Spin-1 Ising chain, with J₁, J₂, K₁, K₂ and D

An infinite chain has spins S = 0 or ±1. The energy is the sum over i of w = J₁Sᵢ₋₁Sᵢ + J₂Sᵢ₋₂Sᵢ + K₁Sᵢ₋₁²Sᵢ² + K₂Sᵢ₋₂²Sᵢ² + DSᵢ². Bound the least energy per site, E₀, over all sequences, for (J₁, J₂, K₁, K₂, D) = (−1, 5, 1, 5, −3), (−1, 1, 2, −2, −1) and (5, 3, 4, 3, −2).

A sequence is a walk v → v′ on 9 states, the last two symbols, and w(x) is the cost of appending x. For any function u, u(v′) − u(v) telescopes, so E₀ ≥ min [w + u(v′) − u(v)] over all steps. Any cycle's mean cost is an upper bound, and the best u reaches the minimum mean cycle.

For (−1, 5, 1, 5, −3), no step is cheaper than appending − to +0, so E₀ ≥ −5 + 5 − 3 = −3. Howard's policy iteration chooses one step p from each state, at first the cheapest. It keeps the best cycle, reroutes the states that miss it, and solves u(v) = w − (cycle mean) + u(v′) along p. The next round takes the steps of least w + u(v′). The table gives each round's p, after rerouting, and its u.

v | w(+) | w(0) | w(−) | p₁ | u₁
++ | 7 | 0 | −1 | − | 0
+0 | 7 | 0 | −3 | − | −2
+− | 9 | 0 | −3 | − | −1
0+ | −3 | 0 | −1 | + | −1
00 | −3 | 0 | −3 | + | −2
0− | −1 | 0 | −3 | − | −1
−+ | −3 | 0 | 9 | + | −1
−0 | −3 | 0 | 7 | + | −2
−− | −1 | 0 | 7 | + | 0

Round 1: repeating (−−++) gives E₀ ≤ −2. Take u = u₁. Then no excess Δ = w + u(v′) − u(v) + 2 is negative:

v | u | Δ(+) | Δ(0) | Δ(−)
++ | 0 | 9 | 0 | 0
+0 | −2 | 10 | 2 | 0
+− | −1 | 11 | 1 | 0
0+ | −1 | 0 | 1 | 1
00 | −2 | 0 | 2 | 0
0− | −1 | 1 | 1 | 0
−+ | −1 | 0 | 1 | 11
−0 | −2 | 0 | 2 | 10
−− | 0 | 0 | 0 | 9

Δ vanishes along −− → −+ → ++ → +− → −−, which repeats (++−−), so E₀ = K₁ + K₂ + D − J₂ = −2. Other cycles, such as (++0−−) and (++−−0), have no excess either. In all, 10 steps on 8 states lie on such cycles. The largest eigenvalue of their adjacency matrix is the root 1.3247 of x³ − x − 1, whose logarithm, 0.281, is the residual entropy per site. Now vary D alone. As E₀ is concave, certificates at the crossings and limits (not shown) prove the whole table.

a ground state | E₀ | range
(++−−) | 1 + D | D ≤ −3
(++0−−0) | 2D/3 | −3 ≤ D ≤ 0
(0) | 0 | D ≥ 0

For (−1, 1, 2, −2, −1), no step is cheaper than appending − to +0, so E₀ ≥ −1 − 2 − 1 = −4.

v | w(+) | w(0) | w(−) | p₁ | u₁ | p₂ | u₂ | p₃ | u₃ | p₄ | u₄
++ | −1 | 0 | −1 | + | 0 | − | 3 | 0 | 2 | 0 | 2
+0 | −2 | 0 | −4 | − | −4 | − | 0 | − | 0 | − | 0
+− | 1 | 0 | −3 | − | −4 | − | 2 | − | 1 | − | 1
0+ | 0 | 0 | 2 | + | 1 | 0 | 2 | 0 | 2 | 0 | 2
00 | −1 | 0 | −1 | + | 1 | − | 3 | − | 3 | − | 3
0− | 2 | 0 | 0 | 0 | −1 | 0 | 2 | 0 | 2 | 0 | 2
−+ | −3 | 0 | 1 | + | −2 | 0 | 2 | 0 | 2 | + | 1
−0 | −4 | 0 | −2 | + | −2 | + | 0 | + | 0 | + | 0
−− | −1 | 0 | −1 | + | −2 | + | 3 | 0 | 2 | 0 | 2

Gaps are relative to the full range of the energy per site, from the minimum to the maximum mean cycle, 3.
Round 1: repeating (+) gives E₀ ≤ −1. A worst step, ++ → +−, gives E₀ ≥ −1 − 4 = −5, a gap of 133%.
Round 2: repeating (−0+0) gives E₀ ≤ −2. A worst step, ++ → +0, gives E₀ ≥ −3, a gap of 33%.
Round 3: repeating (−0+0) gives E₀ ≤ −2. The worst step, −+ → ++, gives E₀ ≥ −3 + 2 − 2 = −3, a gap of 33%.
Round 4: repeating (−0+0) gives E₀ ≤ −2. Take u = u₄. Then no excess Δ = w + u(v′) − u(v) + 2 is negative:

v | u | Δ(+) | Δ(0) | Δ(−)
++ | 2 | 1 | 0 | 0
+0 | 0 | 2 | 5 | 0
+− | 1 | 3 | 1 | 0
0+ | 2 | 2 | 0 | 3
00 | 3 | 0 | 2 | 0
0− | 2 | 3 | 0 | 2
−+ | 1 | 0 | 1 | 3
−0 | 0 | 0 | 5 | 2
−− | 2 | 0 | 0 | 1

Δ vanishes along −− → −+ → ++ → +− → −−, which repeats (++−−), so E₀ = K₁ + K₂ + D − J₂ = −2. The only other such cycle, (+0−0), shares no state with it, so there is no residual entropy. Now vary J₂ alone.

a ground state | E₀ | range
(+) | J₂ − 2 | J₂ ≤ 1/3
(+0−0) | (−3 − J₂)/2 | 1/3 ≤ J₂ ≤ 1
(++−−) | −1 − J₂ | J₂ ≥ 1

For (5, 3, 4, 3, −2), no step is cheaper than appending − to ++, so E₀ ≥ −5 − 3 + 4 + 3 − 2 = −3.

v | w(+) | w(0) | w(−) | p₁ | u₁
++ | 13 | 0 | −3 | 0 | 5/3
+0 | 4 | 0 | −2 | − | 0
+− | 3 | 0 | 7 | 0 | 3
0+ | 7 | 0 | −3 | 0 | 5/3
00 | −2 | 0 | −2 | − | 0
0− | −3 | 0 | 7 | + | 1/3
−+ | 7 | 0 | 3 | 0 | 5/3
−0 | −2 | 0 | 4 | + | 4/3
−− | −3 | 0 | 13 | + | 1/3

Round 1: repeating (−+0) gives E₀ ≤ −5/3. Take u = u₁. Then no excess Δ = w + u(v′) − u(v) + 5/3 is negative:

v | u | Δ(+) | Δ(0) | Δ(−)
++ | 5/3 | 44/3 | 0 | 0
+0 | 0 | 22/3 | 5/3 | 0
+− | 3 | 10/3 | 0 | 6
0+ | 5/3 | 26/3 | 0 | 0
00 | 0 | 4/3 | 5/3 | 0
0− | 1/3 | 0 | 8/3 | 26/3
−+ | 5/3 | 26/3 | 0 | 6
−0 | 4/3 | 0 | 1/3 | 14/3
−− | 1/3 | 0 | 8/3 | 44/3

Δ vanishes along 0− → −+ → +0 → 0−, which repeats (+0−), so E₀ = (K₁ + K₂ + 2D − J₁ − J₂)/3 = −5/3. The only other such cycle, (+−0), shares no state with it, so there is no residual entropy. Now vary J₂ alone.

a ground state | E₀ | range
(+−) | J₂ | J₂ ≤ −5/4
(+00−) | −5/4 | −5/4 ≤ J₂ ≤ 7/4
(+0−) | (−2 − J₂)/3 | 7/4 ≤ J₂ ≤ 7
(+0−0) | (1 − J₂)/2 | 7 ≤ J₂ ≤ 9
(++−−) | 5 − J₂ | J₂ ≥ 9